Concavity in a coupling for the Ising model in a tilted field on a square

The bonds ⟨ij⟩ are 1–2, 1–4, 2–3, 3–4. With Pauli matrices, H = Σ J ZᵢZⱼ − Σ h Xᵢ − Σ b Zᵢ. Bound the lowest eigenvalue E(h) over the whole range given, and at its midpoint the ground-state mean O of dH/dh, which is −Σ Xᵢ.
  (a) J = −2; b = 1; 3 ≤ h ≤ 5
  (b) J = 1; b = 2; 2 ≤ h ≤ 4
  (c) J = 1; b = 3; 3 ≤ h ≤ 5

Bounds are rounded outwards (lower ones down, upper ones up). Percentages come from the rounded numbers as printed.

(a) No off-diagonal element is positive, so by Perron–Frobenius some ground state is nonnegative and has every symmetry. Up to the site permutations (1 2 3 4) and (1 3), the amplitudes (with their weights) are ψ₁ on ↑↑↑↑ (1), ψ₂ on ↓↑↑↑ (4), ψ₃ on ↓↓↑↑ (4), ψ₄ on ↓↑↓↑ (2), ψ₅ on ↓↓↓↑ (4), ψ₆ on ↓↓↓↓ (1). The weight w counts the configurations that share an amplitude. H is symmetric for the squared norm Σ wψ², and ⟨H⟩ = Σ wψ(Hψ)/Σ wψ². On the amplitudes, H acts as
  (Hψ)₁ = −12ψ₁ − 4hψ₂
  (Hψ)₂ = −hψ₁ − 2ψ₂ − 2hψ₃ − hψ₄
  (Hψ)₃ = −2hψ₂ − 2hψ₅
  (Hψ)₄ = −2hψ₂ + 8ψ₄ − 2hψ₅
  (Hψ)₅ = −2hψ₃ − hψ₄ + 2ψ₅ − hψ₆
  (Hψ)₆ = −4hψ₅ − 4ψ₆

For any positive ψ, the lowest level is a weighted average of the entry-by-entry ratios Hψ/ψ, as the overlap of ψ with that nonnegative ground state shows. So the least ratio is a lower bound (Barta). Barta's bound at the two ends:
  at h = 3, ψ = (51, 16, 8, 6, 5, 6) gives Hψ = (−804, −251, −126, −78, −74, −84) and E ≥ −268/17 ≥ −15.77
  at h = 5, ψ = (14, 7, 5, 4, 4, 5) gives Hψ = (−308, −154, −110, −78, −87, −100) and E ≥ −22
A minimum of linear functions is concave, so in between E lies above the chord through these bounds: E ≥ −6.425 − 3.115h.

The trial state (12, 5, 3, 2, 2, 2) gives
  E ≤ [−1728 − 200 + 64 + 32 − 16 + (−240 − 400 − 168 − 56 − 80 − 16)h]/(144 + 100 + 36 + 8 + 16 + 4) = (−1848 − 960h)/308,
so −18.885 ≤ E(4) ≤ −18.46. The midpoint's ground state is a trial state at both ends, so E(midpoint ± s) ≤ E(midpoint) ± sO. Thus (−22 + 18.46) ≤ O ≤ (−18.46 + 15.77), or −3.540 ≤ O ≤ −2.690. Numerically (uncertified) E(4) ≈ −18.475 and O ≈ −3.103, so the range is 27% of |O|.

(b) Now
  (Hψ)₁ = −4ψ₁ − 4hψ₂
  (Hψ)₂ = −hψ₁ − 4ψ₂ − 2hψ₃ − hψ₄
  (Hψ)₃ = −2hψ₂ − 2hψ₅
  (Hψ)₄ = −2hψ₂ − 4ψ₄ − 2hψ₅
  (Hψ)₅ = −2hψ₃ − hψ₄ + 4ψ₅ − hψ₆
  (Hψ)₆ = −4hψ₅ + 12ψ₆

Barta's bound at the two ends:
  at h = 2, ψ = (57, 44, 22, 36, 12, 5) gives Hψ = (−580, −450, −224, −368, −122, −36) and E ≥ −225/22 ≥ −10.23
  at h = 4, ψ = (46, 39, 26, 34, 18, 10) gives Hψ = (−808, −684, −456, −592, −312, −168) and E ≥ −404/23 ≥ −17.57
The chord gives E ≥ −2.89 − 3.67h.

The trial state (12, 10, 6, 9, 4, 2) gives
  E ≤ [−576 − 1600 − 648 + 256 + 48 + (−480 − 1320 − 672 − 504 − 368 − 32)h]/(144 + 400 + 144 + 162 + 64 + 4) = (−2520 − 3376h)/918,
so −13.900 ≤ E(3) ≤ −13.77. The ends then give (−17.57 + 13.77) ≤ O ≤ (−13.77 + 10.23), or −3.800 ≤ O ≤ −3.540. Numerically E(3) ≈ −13.787 and O ≈ −3.659, so the range is 7.1% of |O|.

(c) Now
  (Hψ)₁ = −8ψ₁ − 4hψ₂
  (Hψ)₂ = −hψ₁ − 6ψ₂ − 2hψ₃ − hψ₄
  (Hψ)₃ = −2hψ₂ − 2hψ₅
  (Hψ)₄ = −2hψ₂ − 4ψ₄ − 2hψ₅
  (Hψ)₅ = −2hψ₃ − hψ₄ + 6ψ₅ − hψ₆
  (Hψ)₆ = −4hψ₅ + 16ψ₆

Barta's bound at the two ends:
  at h = 3, ψ = (46, 29, 14, 19, 7, 3) gives Hψ = (−716, −453, −216, −292, −108, −36) and E ≥ −453/29 ≥ −15.63
  at h = 5, ψ = (60, 44, 27, 33, 17, 9) gives Hψ = (−1360, −999, −610, −742, −378, −196) and E ≥ −999/44 ≥ −22.71
The chord gives E ≥ −5.01 − 3.54h.

The trial state (10, 7, 4, 5, 2, 1) gives
  E ≤ [−800 − 1176 − 200 + 96 + 16 + (−280 − 644 − 288 − 180 − 112 − 8)h]/(100 + 196 + 64 + 50 + 16 + 1) = (−2064 − 1512h)/427,
so −19.170 ≤ E(4) ≤ −18.99. The ends then give (−22.71 + 18.99) ≤ O ≤ (−18.99 + 15.63), or −3.720 ≤ O ≤ −3.360. Numerically E(4) ≈ −19.015 and O ≈ −3.544, so the range is 10% of |O|.